N-representability conditions beyond T1 and T2: 5 electrons in 6 orbitals of NiC⁺ at 2.10 Å

NiC⁺, with its nuclei 2.10 Å apart along z. We keep 5 electrons in 6 atom-centred combinations of ROHF/def2-TZVP orbitals of the doublet, and freeze the other 28. They are 1 = s(C), 2 = dπ(Ni), 3 = p(C), 4 = pz(C), 5 = s(Ni), 6 = p′(C).

H = Σ h_pq E_pq + ½ Σ (pq|rs)(E_pq E_rs − δ_qr E_ps), where E_pq = a_p†a_q + b_p†b_q, and a and b annihilate up and down electrons. Our bounds are for this finite model, defined by these rounded integrals, with h_pq = h_qp, (pq|rs) = (qp|rs) = (rs|pq) and all others zero. All energies are in millihartree.
h11 = −2802, h22 = −1737, h33 = −2353, h44 = −2437, h55 = −1428, h66 = −2441, h14 = 13, h15 = −174, h23 = −10, h45 = 63
(11|11) = 599, (11|22) = 285, (11|33) = 538, (11|44) = 546, (11|55) = 235, (11|66) = 570, (22|22) = 900, (22|33) = 262, (22|44) = 260, (22|55) = 377, (22|66) = 250, (33|33) = 533, (33|44) = 502, (33|55) = 221, (33|66) = 511, (44|44) = 605, (44|55) = 214, (44|66) = 539, (55|55) = 293, (55|66) = 215, (66|66) = 608
(12|12) = 2, (13|13) = 105, (14|14) = 100, (15|15) = 6, (16|16) = 111, (23|23) = 6, (24|24) = 3, (25|25) = 10, (34|34) = 30, (35|35) = 7, (36|36) = 28, (45|45) = 7, (46|46) = 35, (56|56) = 2
(11|14) = −36, (11|15) = 18, (11|23) = −7, (11|45) = −1, (22|14) = −57, (22|15) = 1, (22|23) = −36, (22|45) = −28, (33|14) = 2, (33|15) = 18, (33|23) = −8, (33|45) = 1, (44|14) = 43, (44|15) = 20, (44|23) = −11, (44|45) = 11, (55|14) = −34, (55|15) = −2, (55|23) = −3, (55|45) = −14, (66|14) = 13, (66|15) = 17, (66|23) = −9, (66|45) = 5
(12|24) = −1, (12|25) = 1, (12|34) = −3, (12|35) = 2, (13|24) = −8, (13|25) = 7, (13|34) = 12, (13|35) = 11, (14|23) = −6, (14|45) = 15, (15|23) = 2, (15|45) = −4, (16|46) = 20, (16|56) = 6, (23|45) = −2, (24|25) = −3, (24|34) = −1, (24|35) = −3, (25|34) = −3, (25|35) = 4, (26|36) = −1, (46|56) = 2

We want a narrow window on the energy E of the lowest doublet. What should we reach for if even the three-index conditions T1 and T2 aren't enough? The variational 2-RDM (two-electron reduced density matrix) lower bound, or bootstrap, is a semidefinite program. Its unknowns are the one- and two-body moments (expectation values), and it minimizes ⟨H⟩ under conditions that the true state meets. The moments that it finds, the minimizer, need not be those of any state. They can be taken real, and averaged over spin rotations and the changes of orbitals' signs that leave H unchanged. For an open shell, averaging over rotations makes the program smaller but the bound weaker. We start with the sum rules ⟨N⟩ = 5, ⟨E_pq N⟩ = 5⟨E_pq⟩ and ⟨S²⟩ = ¾, and with ⟨O†O⟩ ≥ 0 for every O that removes two electrons (the P condition), adds two (Q) or moves one (G). Once we have added the three-index conditions, we set a target for the gap. At each step we try several further conditions, and keep the cheapest that meets the target, or else the cheapest that gains at least two thirds as much as the best.

For orbital 1, say, n1 = E11, q1 = n1 − 1, S1 is its spin, and s1 projects on single occupation. A configuration lists the number of electrons in each orbital. The upper bound comes from a trial state, here the lowest doublet eigenvector, at −8110.875. Its main configurations, with their weights rounded down, are 211100 79.6%, 111110 8.5%, 202100 3.3%, 211010 2.3%, 220100 1.6%, 011102 1.5%. Numbers are computed in floating point unless they are called proved. Proved bounds are rounded outwards. Unproved energies and gains can be off by 1 in their last digit, as we round them so that they add up. Working uses the printed numbers, an expectation value given without working uses the unrounded moments, and a 0 may be a small number rounded.

P, Q and G give −8132.193, which leaves a gap of 21.318. We show a few of the moments, rounded, in units of 10⁻³. We mostly pick ones that differ a lot from the trial state's, or that a test below depends on.
moment | meaning | trial state | minimizer
n6 | electrons in p′(C) | 39 | 425
q2 | excess electrons in dπ(Ni) | −31 | −72
q3 | excess electrons in p(C) | 30 | −291
s2 | dπ(Ni) singly occupied | 930 | 903
S2·S6 | spin correlation of dπ(Ni) and p′(C) | 0 | −275
E54 | an electron from pz(C) to s(Ni) | −147 | −193
E31² | a pair from s(C) to p(C) | −3 | −138
Against the trial state, the minimizer changes the terms of H that move no electrons by +5.80. Among the others, it saves most on moving a pair from s(C) to p(C) (−14.20), then an electron from pz(C) to s(Ni) (−5.95), then an electron from s(C) to pz(C) (−4.63).

Erdahl's T1 condition is ⟨O†O + OO†⟩ ≥ 0 for any sum O of products of three annihilators. The three-body terms cancel. T2 is like T1, but for products of a creator followed by two annihilators. The negative eigenvalues of the whole T1 matrix, over spin orbitals, add up to −550 in those units, with most weight on products of the orbitals 136 (14%), 126 (10%), 244 (8%) and 223 (8%). Those of T2 add up to −2237, led by 2†24 (5%), 2†23 (5%), 2†16 (5%) and 6†26 (4%).

To find the numbered tests, we scan thousands of simple inequalities at the minimizer, and pick a few that it breaks, favouring short ones with a large estimated gain.

(1) X = −q2 − q3, or 2 less the electrons in dπ(Ni) and p(C), takes integer values, so X² ≥ X.
⟨X⟩ = ⟨−q2 − q3⟩ = −(−72) − (−291) = 363
⟨X²⟩ = ⟨2 − s2 − s3 + 2 q2q3⟩ = 2000 − 903 − 636 + 2(−86) = 289
⟨½X(X − 1)⟩ = ½(289) − ½(363) = −37, which is impossible. The trial state gives 0.9.

(2) While dπ(Ni) holds one electron, the other orbitals have spin 0 or 1, to make ½ in all. Then S2·S = ½(S² + S2² − (S − S2)²) is ¾ or −¼. So S2·S ≥ −¼ s2.
⟨S2·S⟩ = ⟨¾ s2 + S1·S2 + S2·S3 + S2·S4 + S2·S5 + S2·S6⟩ = ¾(903) + (−24) + (−411) + (−296) + 1 + (−275) ≈ −328
⟨¼ s2 + S2·S⟩ = ¼(903) + (−328) ≈ −102, which is impossible. The trial state gives 29.9.

T2′ extends T2 by letting each of its two squares add its own single annihilators, on any of the same orbitals, to O.
Adding all of T1, which costs 2695, leaves 14.407. Adding all of T2′ as well, which costs 30201, leaves 1.636.

Step 1. Together they give −8112.511, which leaves a gap of 1.636. We set a target of 0.1. The unit is now 10⁻⁴.
moment | meaning | trial state | minimizer
q2 | excess electrons in dπ(Ni) | −310 | −398
q3 | excess electrons in p(C) | 305 | −1097
S2·S6 | spin correlation of dπ(Ni) and p′(C) | 0 | −707
E54 | an electron from pz(C) to s(Ni) | −1468 | −1608
E31² | a pair from s(C) to p(C) | −25 | −364
Against the trial state, the minimizer changes the terms of H that move no electrons by −1.15. Among the others, it saves most on moving a pair from s(C) to p(C) (−3.56), then an electron from pz(C) to s(Ni) (−1.72), then an electron from s(C) to s(Ni) (−1.23).

(3) X = −q2 − q3, or 2 less the electrons in dπ(Ni) and p(C), takes integer values, so X² ≥ X.
⟨X⟩ = ⟨−q2 − q3⟩ = −(−398) − (−1097) = 1495
⟨X²⟩ = ⟨2 − s2 − s3 + 2 q2q3⟩ = 20000 − 9266 − 7967 + 2(−652) = 1463
⟨½X(X − 1)⟩ = ½(1463) − ½(1495) = −16, which is impossible. The trial state gives 9.2. Mixing in 16/25.2 ≈ 63% of the trial state would repair it, so alone it can close at most that much of the gap.

We can ask that a few orbitals have a positive reduced density matrix, with only the electron numbers and spins that the other orbitals can complete. Its higher moments are new unknowns, shared with any other condition on those orbitals. Three-positivity is ⟨O†O⟩ ≥ 0 for every O with terms of degree one and three, with the three-body moments as new unknowns.
A condition's cost is its number of Lagrange multipliers: one for an equation or inequality, and r(r + 1)/2 for each spin block with r rows, which makes 2034 for P, Q and G. Its least eigenvalue is that of its matrix at the current minimizer, in the moments' units, with a row for each distinct product of operators. Its gain is the rise in the bound when we add it and solve again. A density matrix has a row for each allowed state. Higher moments are chosen to make the least eigenvalue as large as possible, even where kept conditions share them.
To search for good orbitals for a type and size of condition, we find its least eigenvalue on up to 20 sets, and try those where it is lowest. Other candidates may just take the orbitals of a numbered test.
condition | cost | least eigenvalue | gain
(3) alone | 1 | – | 0.007
density matrix of {1,2,3} | 104 | −1.4 | 0.045
density matrix of {1,2,3,4} | 846 | −0.85 | 0.412
density matrix of {1,2,3,5} | 846 | −0.71 | 0.167
density matrix of {2,3,4,5} | 846 | −0.83 | 0.293
density matrices of all triples | 2080 | −1.4 | 0.179
three-positivity on {2,3,4,5} | 5732 | −12 | 0.041
three-positivity on {1,2,3,4,5} | 21330 | −26 | 0.996
three-positivity on {2,3,4,5,6} | 21330 | −13 | 0.147
We keep three-positivity on {1,2,3,4,5}, and the gap falls to 0.640.

Step 2.
moment | meaning | trial state | minimizer
n6 | electrons in p′(C) | 388 | 1604
q3 | excess electrons in p(C) | 305 | −938
S2·S6 | spin correlation of dπ(Ni) and p′(C) | 0 | −730
E51 | an electron from s(C) to s(Ni) | 4216 | 4278
E31² | a pair from s(C) to p(C) | −25 | −328

The Brillouin conditions are ⟨[H, E_pq]⟩ = 0, which holds in any eigenstate.
condition | cost | least eigenvalue | gain
Brillouin conditions | 15 | – | 0.000
density matrix of {1,4,6} | 104 | −0.91 | 0.048
density matrix of {1,2,3,4} | 846 | −0.19 | 0.130
density matrix of {1,2,4,6} | 846 | −0.37 | 0.067
density matrix of {1,3,4,6} | 846 | −0.37 | 0.129
density matrix of {1,4,5,6} | 846 | −0.37 | 0.243
three-positivity on {1,4,5,6} | 5732 | −6.8 | 0.145
three-positivity on {1,2,4,5,6} | 21330 | −6.9 | 0.193
three-positivity on {1,3,4,5,6} | 21330 | −7.2 | 0.291
We keep the density matrix of {1,4,5,6}, and the gap falls to 0.397.

Step 3.
moment | meaning | trial state | minimizer
n6 | electrons in p′(C) | 388 | 1123
q3 | excess electrons in p(C) | 305 | −444
S2·S6 | spin correlation of dπ(Ni) and p′(C) | 0 | −447
E51 | an electron from s(C) to s(Ni) | 4216 | 4252
E31² | a pair from s(C) to p(C) | −25 | −198

condition | cost | least eigenvalue | gain
density matrix of {2,4,6} | 104 | −0.05 | 0.005
density matrix of {1,2,4,6} | 846 | −0.07 | 0.024
density matrix of {2,3,4,6} | 846 | −0.15 | 0.019
density matrix of {2,4,5,6} | 846 | −0.13 | 0.013
three-positivity on {1,2,4,5} | 5732 | 0.09 | 0.000
three-positivity on {1,2,3,4,6} | 21330 | −0.90 | 0.012
three-positivity on {1,3,4,5,6} | 21330 | −0.65 | 0.096
We keep three-positivity on {1,3,4,5,6}, and the gap falls to 0.301.

Step 4.
moment | meaning | trial state | minimizer
n6 | electrons in p′(C) | 388 | 886
q3 | excess electrons in p(C) | 305 | −196
S2·S6 | spin correlation of dπ(Ni) and p′(C) | 0 | −308
E51 | an electron from s(C) to s(Ni) | 4216 | 4237
E31² | a pair from s(C) to p(C) | −25 | −147
Against the trial state, the minimizer changes the terms of H that move no electrons by −0.81. Among the others, it saves most on moving a pair from s(C) to p(C) (−1.28), then an electron from s(C) to s(Ni) (−0.42).

condition | cost | least eigenvalue | gain
density matrix of {2,4,6} | 104 | −0.17 | 0.004
density matrix of {1,2,4,6} | 846 | −0.06 | 0.014
density matrix of {2,3,4,6} | 846 | −0.14 | 0.028
density matrix of {2,4,5,6} | 846 | −0.13 | 0.009
three-positivity on {1,2,4,5} | 5732 | 0.11 | 0.000
three-positivity on {1,2,3,4,6} | 21330 | −0.36 | 0.014
three-positivity on {1,2,4,5,6} | 21330 | 0.10 | 0.001
The last addition has raised the gain of the density matrix of {2,3,4,6} from 0.019 to 0.028. We keep the density matrix of {2,3,4,6}, and the gap falls to 0.273.

We stop here, at our limit of four steps.

These four additions cost 44352, and fall short of the target. Leaving out each addition in turn would lose 0.767, 0.046, 0.105 and 0.028. With our additions but without T2′, the gap would be 0.345. For the member of the multiplet with Sz = S, which S₊ annihilates, instead of the average over rotations, P, Q, G, T1 and T2′ alone would leave 0.307.

For the conditions that we kept, the Lagrange multipliers write H as a constant plus terms with nonnegative expectation values (a sum-of-squares certificate, too long to print). Rounding them and the trial state, checking in exact arithmetic and rounding the result outwards proves −8111.148 ≤ E ≤ −8110.874.
Evaluating the certificate in the trial state shows where the remaining gap is, rounded so as to add up: 0.004 in P, 0.016 in Q, 0.045 in all of T2′, 0.133 in three-positivity on {1,2,3,4,5}, 0.011 in the density matrix of {1,4,5,6}, 0.054 in three-positivity on {1,3,4,5,6} and 0.010 in the density matrix of {2,3,4,6}. The other conditions have under 0.001 each.